Weighted clusters for the mixed-spin (1/2, 1) Heisenberg model on a 1/4-depleted square lattice, J = (1, 1)

Spins 1/2 (A sites) and 1 (B sites) sit on an infinite square lattice with 1/4 of its sites removed. Its 2D cell has three sites (A1, A2, B), and A2(1,0) is A2 shifted by (1,0) cells. Each cell's four bonds form two symmetry classes:
class 1, J₁ = 1: A1–A2, A1–A2(1,0) (making chains)
class 2, J₂ = 1: A1–B(0,−1), A2–B (making three-site paths)
H = Σ J Sᵢ·Sⱼ counts each bond once, with ħ = 1. Bound the ground-state energy per site, e.

Bounds are rounded outwards (lower ones down, upper ones up). Unless stated otherwise, gaps and percentages come from the printed numbers.

Let c₁, c₂ be the means of ⟨S·S⟩ over each class. Then e = (2/3)c₁ + (2/3)c₂. Adding angular momenta shows c₁ + c₂ ≥ −5/4 on a two-arm star (A1, A2, B(0,−1)). Multiplying by 2/3 gives e ≥ −0.8334.

Any state bounds e from above. These repeat a unit along the given cell vectors, perhaps with commuting or disjoint gates on top, so that interval arithmetic can evaluate them on the infinite lattice.
optimized unit | repeated by | e ≤
six unentangled spins | (1,2) (1,0) | −0.5 + 10⁻⁶
six spins with 8 commuting gates exp(−iθSᶻSᶻ), one a bond, in local axes | (1,2) (1,0) | −0.6778
two 12-site clusters | (2,2) (2,−2) | −0.6994
one 12-site cluster joined by two 4-site gates | (2,0) (0,2) | −0.7154

For Anderson's cluster bound, spread one cell's total couplings, 2 for c₁ and 2 for c₂, over the matching terms in a cluster, to make an operator W. Averaged over its symmetry copies, ⟨W⟩ = 3e in the ground state, so e ≥ λ/3 for its lowest eigenvalue λ. The weights can be tuned, and other terms added with weights that cancel over equivalent places, since neither changes that average. These are six of 41 clusters tried with tuned weights, each the best trade-off of bound and simplicity in its size range, except V, picked as a weaker contrast:
I, A1 with its three neighbours and one further site: A1, B(0,−1), A2(0,−1), A2, A2(1,0)
II, B with its two neighbours and four further sites: B, A2, A1(0,1), A1, A1(−1,0), A2(0,1), A2(1,1)
III, A1 with its three neighbours and five further sites: A1, B(0,−1), A2(0,−1), A2, A2(1,0), B, B(1,0), A1(1,0), A1(−1,0)
IV, A1 with its three neighbours and seven further sites: A1, B(0,−1), A2(0,−1), A2, A2(1,0), B, B(1,0), A1(1,0), A1(−1,0), A1(0,1), A1(1,1)
V, an octagon with four of its six neighbours: A1, A2, B, A1(0,1), A2(1,1), A1(1,1), B(1,0), A2(1,0), A1(1,0), A1(−1,0), A2(0,1), A2(2,1)
VI, A1 with its three neighbours and nine further sites: A1, B(0,−1), A2(0,−1), A2, A2(1,0), B, B(1,0), A1(1,0), A1(−1,0), A1(0,−1), A1(−1,−1), A1(0,1), A1(1,1)

The table has certified lower bounds on e, with the number of free weights in brackets. The gap is from a row's best bound to the best trial state's energy, relative to that energy's magnitude, 0.7154.
cluster | sites | bonds by class | equal weights | tuned weights | added pair terms | added four-site terms | gap | seconds
I | 5 | 2+2 | −0.8100 | −0.7743 (1) | none free | none free | 8.2% | <0.1
II | 7 | 4+2 | −0.7610 | none free | none free | none free | 6.4% | <0.1
III | 9 | 4+4 | −0.7822 | −0.7531 (3) | −0.7468 (7) | −0.7465 (25) | 4.3% | 0.5
IV | 11 | 4+6 | −0.8073 | −0.7489 (4) | −0.7436 (15) | −0.7433 (121) | 3.9% | 19
V | 12 | 8+4 | −0.7592 | −0.7590 (1) | −0.7444 (5) | −0.7443 (29) | 4.0% | 2
VI | 13 | 6+6 | −0.7897 | −0.7485 (5) | −0.7387 (21) | not run | 3.3% | 9
On VI, tuned weights close 55% of the gap from −0.7897 and added pair terms 13%.

Number the sites of IV from 1 to 11. Each row's terms share its weight evenly.
for | terms | equal weight | mean in a ground state of that W | tuned weight
c₁ | 1–4, 1–5 | 1 | −0.247 | 1.6
c₁ | 4–9, 5–8 | 1 | −0.511 | 0.4
c₂ | 1–2 | 1/3 | −0.822 | 0.9
c₂ | 2–3 | 1/3 | −0.992 | 0.1
c₂ | 4–6, 5–7 | 2/3 | −0.604 | 0.9
c₂ | 6–10, 7–11 | 2/3 | −0.983 | 0.1
Equal weights let c₂ be −0.992 on 2–3 but −0.604 on the equivalent 4–6. Tuning gives these two terms the weights 0.10 and 0.45, and both means become −0.874 in a mixture of the tuned W's lowest states. For total Sᶻ = 0, 1, 2, 3, 4, W's lowest levels are −2.2475, −2.2475, −2.2001, −2.1387, −1.9414, and no other sector goes below the least of them. With these rounded weights, interval Cholesky factorization proves W ≥ −2.2476, so e ≥ −0.7492. The table's −0.7489 comes from a separate certificate, with the weights tuned to seven decimals.

That optimum still tells apart operators that the lattice makes equivalent. Added terms equalize the sets (a), (b) and (c) in turn, each the best of up to four tried, using five of the eleven further free weights.
set | added terms | mean just before its turn | weight
(a) | S·S on 1–6, 1–7 | 0.324 | −0.28
(a) | S·S on 2–4, 2–5 | 0.356 | 0.12
(a) | S·S on 6–9, 7–8 | 0.427 | 0.16
(b) | S·S on 2–8, 2–9 | −0.278 | 0.04
(b) | S·S on 4–7, 5–6 | −0.281 | 0.02
(b) | S·S on 6–11, 7–10 | −0.382 | −0.06
(c) | S·S on 3–8, 3–9 | 0.150 | 0.09
(c) | S·S on 4–11, 5–10 | 0.133 | −0.09
The six earlier weights are now 1.44, 0.56, 0.95, 0.13, 0.86, 0.06. With this rounding, W ≥ −2.2319, so e ≥ −0.7440, a gain of 0.0052. With unrounded weights, the three steps bring 77%, 16% and 6% of the gain (99% in all, owing to rounding). The table's −0.7436 comes from a separate certificate, with all 15 free weights tuned to seven decimals.

The best lower bound is the table's entry for VI with added pair terms, whose certificate isn't printed. So −0.7387 ≤ e ≤ −0.7154, which is 0.2154 to 0.2387 below the unentangled state's −0.5. Quantum Monte Carlo on 864 sites at temperature 1/20 gives an uncertified −0.7264 ± 0.0001, 53% of the way from the lower bound to the upper.
uncertified mean | optimum of cluster VI | best trial state | difference × coefficient in e
c₁ | −0.2368 | −0.2094 | 0.0183
c₂ | −0.8712 | −0.8638 | 0.0049
The last column adds up to 0.0232, which differs from cluster VI's gap of 0.0233 owing to rounding.

Retuning cluster IV, without added terms, at other values of J₂ gives these bounds, beside its uncertified means:
J₂ | e ≥ | c₁ | c₂
0.25 | −0.3745 | −0.43 | −0.54
0.5 | −0.4806 | −0.36 | −0.71
0.75 | −0.6082 | −0.30 | −0.81
1.25 | −0.8983 | −0.20 | −0.92
1.5 | −1.0532 | −0.17 | −0.94
2 | −1.3721 | −0.12 | −0.97
Used as a trial state at another J₂, the original ground state has energy e + ((2/3)c₂)(J₂ − 1), which can't be below that row's bound. Since e ≤ −0.7154, J₂ = 2 gives c₂ ≥ (−1.3721 + 0.7154)/(2/3) ≥ −0.986 and J₂ = 0.5 gives c₂ ≤ (−0.4806 + 0.7154)/(−1/3) ≤ −0.704.